Cluster expansion of a lattice gas on the stuffed honeycomb lattice: how to share the energy among clusters

The infinite stuffed honeycomb lattice consists of the integer points (x, y), of type A where x − y is divisible by 3 and B elsewhere, with metric R² = x² + xy + y². Each site has an occupation n = 0 or 1, and H = Σ V nᵢnⱼ + Σ W nᵢnⱼnₖ − Σ μ nᵢ, counting each pair once, with couplings labelled by symmetry class. W₁ acts on every image of the equilateral triangle (0,0), (1,0), (0,1) (2 per site). W₂ acts on every image of the triangle (−1,0), (0,0), (0,1) (2 per site).

class | R² | example | pairs per site
1 | 1 | (0,0) to (1,0), A–B | 2
1′ | 1 | (1,0) to (0,1), B–B | 1
2 | 3 | (2,0) to (0,1), B–B | 2

Bound the ground-state energy per site, E₀, for (V₁, V₁′, V₂, W₁, W₂, μ) = (−4, 4, 2, −1, 1, 3), (8, 8, 4, −3, 2, 32) and (−5, −2, 4, 1, 2, 3).

Lower bounds given as decimals are rounded down. Gaps come from the printed bounds.

With spatial averages θ = ⟨n⟩, P = ⟨nᵢnⱼ⟩ and T = ⟨nᵢnⱼnₖ⟩, the energy per site is E = 2V₁P₁ + V₁′P₁′ + 2V₂P₂ + 2W₁T₁ + 2W₂T₂ − (1/3)μθ_A − (2/3)μθ_B. If a cluster's energy ε averages to E over its symmetry images, then E₀ ≥ min ε. Equal shares divide each coefficient by the number of such terms in the cluster. Optimized shares, from a linear program, move weight between terms that are congruent under the lattice's symmetries. Consistent marginals also allow differences of congruent products that are not in H, which average to zero too. Every bound is checked exactly on all states. The clusters need not be nested, and a site's letter also stands for its value.

sites | cluster | terms in θ_A, θ_B, P₁, P₁′, P₂, T₁, T₂ | states up to symmetry
7 | a (1,0), b (2,0), c (0,1), d (1,1), e (2,1), f (0,2), g (1,2) | 1, 6, 6, 6, 6, 6, 6 | 26
8 | a (1,−1), b (0,0), c (1,0), d (2,0), e (−1,1), f (0,1), g (1,1), k (0,2) | 2, 6, 8, 5, 6, 6, 4 | 84
10 | a (3,−2), b (1,−1), c (2,−1), d (−1,0), e (0,0), f (1,0), g (2,0), k (0,1), l (1,1), m (1,2) | 3, 7, 12, 3, 9, 6, 9 | 240
12 | a (0,−1), b (1,−1), c (−1,0), d (0,0), e (1,0), f (2,0), g (−1,1), k (0,1), l (1,1), m (2,1), o (0,2), p (1,2) | 2, 10, 12, 11, 14, 12, 12 | 1104

The 7-site cluster can be checked by hand. The table below lists its states up to symmetry, with their sums of the terms in θ_A, θ_B, P₁, P₁′, P₂, T₁, T₂, and their energies.
For (−4, 4, 2, −1, 1, 3), equal shares for (θ_A, θ_B, P₁, P₁′, P₂, T₁, T₂) are (−1, −1/3, −4/3, 2/3, 2/3, −1/3, 1/3), which gives ε₁ ≥ −5.
For (8, 8, 4, −3, 2, 32), equal shares are (−32/3, −32/9, 8/3, 4/3, 4/3, −1, 2/3), which gives ε₂ ≥ −112/9.
For (−5, −2, 4, 1, 2, 3), equal shares are (−1, −1/3, −5/3, −1/3, 4/3, 1/3, 2/3), which gives ε₃ ≥ −5.

abcdefg | sums of its terms | 3ε₁ | 9ε₂ | 3ε₃
0000000 | 0, 0, 0, 0, 0, 0, 0 | 0 | 0 | 0
0000001 | 0, 1, 0, 0, 0, 0, 0 | −1 | −32 | −1
0000011 | 0, 2, 0, 1, 0, 0, 0 | 0 | −52 | −3
0000110 | 0, 2, 0, 0, 1, 0, 0 | 0 | −52 | 2
0000111 | 0, 3, 0, 2, 1, 0, 0 | 3 | −60 | −1
0001000 | 1, 0, 0, 0, 0, 0, 0 | −3 | −96 | −3
0001001 | 1, 1, 1, 0, 0, 0, 0 | −8 | −104 | −9
0001011 | 1, 2, 2, 1, 0, 1, 0 | −12 | −109 | −15
0001110 | 1, 2, 2, 0, 1, 0, 1 | −10 | −94 | −9
0001111 | 1, 3, 3, 2, 1, 2, 1 | −13 | −96 | −15
0010100 | 0, 2, 0, 0, 0, 0, 0 | −2 | −64 | −2
0010101 | 0, 3, 0, 1, 1, 0, 0 | 1 | −72 | 0
0010111 | 0, 4, 0, 3, 2, 0, 0 | 6 | −68 | 1
0011100 | 1, 2, 2, 0, 0, 0, 0 | −13 | −112 | −15
0011101 | 1, 3, 3, 1, 1, 1, 1 | −14 | −99 | −15
0011111 | 1, 4, 4, 3, 2, 3, 2 | −14 | −83 | −15
0110001 | 0, 3, 0, 0, 3, 0, 0 | 3 | −60 | 9
0110011 | 0, 4, 0, 2, 3, 0, 0 | 6 | −68 | 6
0110110 | 0, 4, 0, 2, 2, 0, 0 | 4 | −80 | 2
0110111 | 0, 5, 0, 4, 4, 0, 0 | 11 | −64 | 7
0111001 | 1, 3, 3, 0, 3, 0, 3 | −9 | −66 | −3
0111011 | 1, 4, 4, 2, 3, 2, 3 | −12 | −68 | −9
0111110 | 1, 4, 4, 2, 2, 2, 2 | −15 | −86 | −15
0111111 | 1, 5, 5, 4, 4, 4, 4 | −12 | −52 | −9
1110111 | 0, 6, 0, 6, 6, 0, 0 | 18 | −48 | 12
1111111 | 1, 6, 6, 6, 6, 6, 6 | −9 | −18 | −3

For (−4, 4, 2, −1, 1, 3), take vacancies only at (0,1), (2,1), with periods (3,0), (0,3) (9-site √3×√3 cell). Its moments (θ_A, θ_B, P₁, P₁′, P₂, T₁, T₂) are (1, 2/3, 2/3, 4/9, 1/3, 4/9, 1/3), so E₀ ≤ −43/9. The table gives a lowest state of each cluster under equal shares, and its lower bounds. Gaps, in brackets, are relative to the ordering energy (a uniformly random configuration’s energy minus this one’s), −3/2 + 43/9 = 59/18. Consistent marginals gain nothing over optimized shares on these clusters. An entry “same” repeats the bound to its left.

sites | lowest state | equal | optimized
7 | 0111110 | −5 (6.8%) | same
8 | 01100110 | −83/15 (23%) | −43/9
10 | 1011110011 | −43/7 (42%) | −43/9
12 | 101110011101 | −5.300 (16%) | −43/9

So E₀ = −43/9. On 8 sites equal shares pick 01100110, which, averaged over the cluster's symmetries, gives ⟨bcf⟩ = 1 but ⟨abc⟩ = 0, although these are congruent.

For (8, 8, 4, −3, 2, 32), take vacancies only at (1,0), (2,0), (0,1), (2,1), with periods (3,0), (0,3) (9-site √3×√3 cell). Its moments are (1, 1/3, 1/3, 1/9, 0, 1/9, 0), so E₀ ≤ −110/9. Gaps, in brackets, are relative to the ordering energy, −33/4 + 110/9 = 143/36. Consistent marginals gain nothing over optimized shares on these clusters.

sites | lowest state | equal | optimized
7 | 0011100 | −112/9 (5.6%) | same
8 | 11011011 | −128/9 (50%) | −110/9
10 | 1011100011 | −332/21 (90%) | −110/9
12 | 010100101101 | −13.640 (36%) | −110/9

So E₀ = −110/9. On 8 sites equal shares pick 11011011, which gives ⟨bc⟩ = 0 but ⟨ab⟩ = 1.

For (−5, −2, 4, 1, 2, 3), take vacancies only where x − y ≡ 1, 5 mod 6 (6-site cell). Its moments are (1, 1/2, 1/2, 1/6, 1/6, 1/6, 1/6), so E₀ ≤ −5. Gaps, in brackets, are relative to the ordering energy, −7/4 + 5 = 13/4. Consistent marginals gain nothing over optimized shares on these clusters.

sites | lowest state | equal | optimized
7 | 0001011 | −5 | same
8 | 01100110 | −32/5 (43%) | −5
10 | 1011110011 | −50/7 (66%) | −5
12 | 101101001111 | −5.452 (14%) | −5

So E₀ = −5.

The linear programs for the two largest clusters took 0.07 s on 10 sites and 0.5 s on 12 sites.